The saturation field of the extended Hubbard model on a chain with four-rings and four sites per cell

Spin-½ electrons move on an infinite one-dimensional lattice with sites A, B, C and D in each cell. Each cell's bonds, with the far end's cell offset in brackets, are of two types:
  α: A–C
  β: B–C, C–D, C–B(1), C–D(1)
Coordination numbers are 1 for A, 2 for B and D, and 5 for C.

  H = Σ_bonds [−t T_ij + V q_i q_j] + Σ_sites (U/2) q_i²,

with T_ij = Σ_σ (c†_iσ c_jσ + h.c.) and q_i = n_i − 1. Here t = 1, V = 2 and U = 16. There is n = 1 electron per site. A field adds −ω times the total Sᶻ. What is the least ω = ω_c at which the state with all spins up is a ground state?

Bounds are rounded outwards (lower ones down, upper ones up), and Lanczos's values of Δ up. Percentages come from the printed bounds.

A lower bound on ω_c. The polarized state cannot hop, and is an eigenstate of H with energy 0 per site. If one flipped spin changes H by Δ, a dilute gas of them wins for ω < −Δ. Apply −S⁻_B + 2 S⁻_C − S⁻_D, summed over the cells R with phase exp(ikR) at k = 0. Lanczos's recursion from this state has the diagonal elements 0, 14, 6384/407, ≈9.3425, ≈9.0665 and squared couplings 40/3, 407/30, ≈10.969, ≈67.898. Numbers marked ≈ are rounded from exact fractions, which the later steps use. Two vectors give Δ = 7 − √(49 + 40/3) ≤ −0.8951, and further ones −0.9437, −0.9472 and −0.9556.
A larger basis has every configuration, up to translation, that H reaches in a few steps from a flip within one site. With 142 of them, the lowest Δ is about −0.964 at k = 0, −0.952 at π/6, −0.918 at π/3, −0.866 at π/2, −0.806 at 2π/3, −0.753 at 5π/6 and −0.730 at π. At k = 0 the proved bounds are:
steps | configurations | ω_c is at least
1 | 14 | 0.9156
2 | 34 | 0.9624
3 | 46 | 0.9635
Going on to 194 configurations adds nothing at this precision.
The flip can also fall apart. A hole at k = 0 changes H by at most 5.0000, and a distant down electron at k = 0 by at most 5.0000, which together prove nothing.

An upper bound. Spread the terms of one cell of H − ωSᶻ over equivalent places in a cluster operator h, or in several (I, II, …). The whole is then a positive sum of symmetric copies of these, so if all spins up is lowest in each, it is an exact ground state. The table has the least ω for which this was proved, with each type of term's total shared equally and with the shares optimized. In equal sharing, each of several clusters counts once for every symmetric copy that it has per cell. The equivalent sites are B ~ D. Sites are named by position, so B1 is site B of cell 1.
row | sites | bonds | equal weights | optimized | excess over 0.9635 | seconds
(a) | A0 C0; B0 C0 | 1α; 1β | 3.009 | 2.629 | 173% | <0.1
(b) | A0 B0 C0 | 1α 1β | 2.528 | 2.528 | 162% | <0.1
(c) | A0 B0 C0 D0 | 1α 2β | 1.897 | 1.897 | 97% | <0.1
(d) | A0 C0 B1 C1 | 1α 2β | 1.615 | 1.519 | 58% | 0.2
(e) | A0 C0 B1 C1 D1 | 1α 4β | 1.396 | 1.281 | 33% | 0.4
(f) | A0 C0 A1 B1 C1 D1 | 2α 4β | 1.281 | 1.281 | 33% | 0.4
(g) | A0 B0 C0 D0 B1 C1 D1 | 1α 6β | 1.656 | 0.994 | 3.2% | 6

Row (a), with sites numbered from 1 as listed, has bonds α 12 in I and β 12 in II. At ω = 2.63, take
  h on I = −T_12 + 8 q_1² − 0.043 q_2² + 2 q_1 q_2 − 2.63 Sᶻ_1 − 0.301 Sᶻ_2.
  h on II = −4 T_12 + 16 q_1² + 8.043 q_2² + 8 q_1 q_2 − 5.26 Sᶻ_1 − 2.329 Sᶻ_2.
All spins up has −1.4655 and −3.7945. With Sᶻ lower by ½, 1, 3/2, … the lowest levels exceed that by about 0.0001, 0.0008, 2.60, 2.93 on I; 7.74, 0.002, 12.56, 7.59 on II. So ω_c ≤ 2.63. The table's 2.629 has a separate certificate, not shown, with less rounded coefficients.

Row (b) has bonds α 13, β 23. At ω = 2.53, take
  h = −T_13 − 4 T_23 + 8 q_1² + 16 q_2² + 8 q_3² + 2 q_1 q_3 + 8 q_2 q_3 − 2.53 Sᶻ_1 − 5.06 Sᶻ_2 − 2.53 Sᶻ_3.
All spins up has −5.06. The levels exceed that by about 7.32, 0.003, 8.77, 2.61, 14.62, 10.12. So ω_c ≤ 2.53. The table's 2.528 has a separate certificate.

Row (d) has bonds α 12, β 23 34. At ω = 1.52, take
  h = −T_12 − 1.874 T_23 − 2.126 T_34 + 8 q_1² + 16 q_3² + 8.1 q_2² − 0.1 q_4² + 2 q_1 q_2 + 9.084 q_2 q_3 − 1.084 q_3 q_4 − 1.52 Sᶻ_1 − 3.04 Sᶻ_3 − 0.79 Sᶻ_2 − 0.73 Sᶻ_4.
All spins up has −3.04. The levels exceed that by about 0.0007, 0.0009, 0.14, 0.31, 1.79, 1.98, 5.31, 6.08. So ω_c ≤ 1.52. The table's 1.519 has a separate certificate.

Row (e) has bonds α 12, β 23 25 34 45. At ω = 1.29, take
  h = −T_12 − 1.93(T_23 + T_25)/2 − 2.07(T_34 + T_45)/2 + 8 q_1² + 16(q_3² + q_5²)/2 + 8.038 q_2² − 0.038 q_4² + 2 q_1 q_2 + 12.73(q_2 q_3 + q_2 q_5)/2 − 4.73(q_3 q_4 + q_4 q_5)/2 − 1.29 Sᶻ_1 − 2.58(Sᶻ_3 + Sᶻ_5)/2 − 0.701 Sᶻ_2 − 0.589 Sᶻ_4.
All spins up has −2.58. The levels exceed that by about 0.002, 0.005, 0.11, 0.28, 1.49, 1.70, 2.89, 3.27, 4.55, 5.16. So ω_c ≤ 1.29. The table's 1.281 has a separate certificate.

Row (g) is best, and equal weights reach only 1.281. Result: 0.9635 ≤ ω_c ≤ 0.994. So no larger complex can lie more than 0.0305 per flip below the best of the trial states. The upper bound comes from row (g), by a separate certificate that is not shown.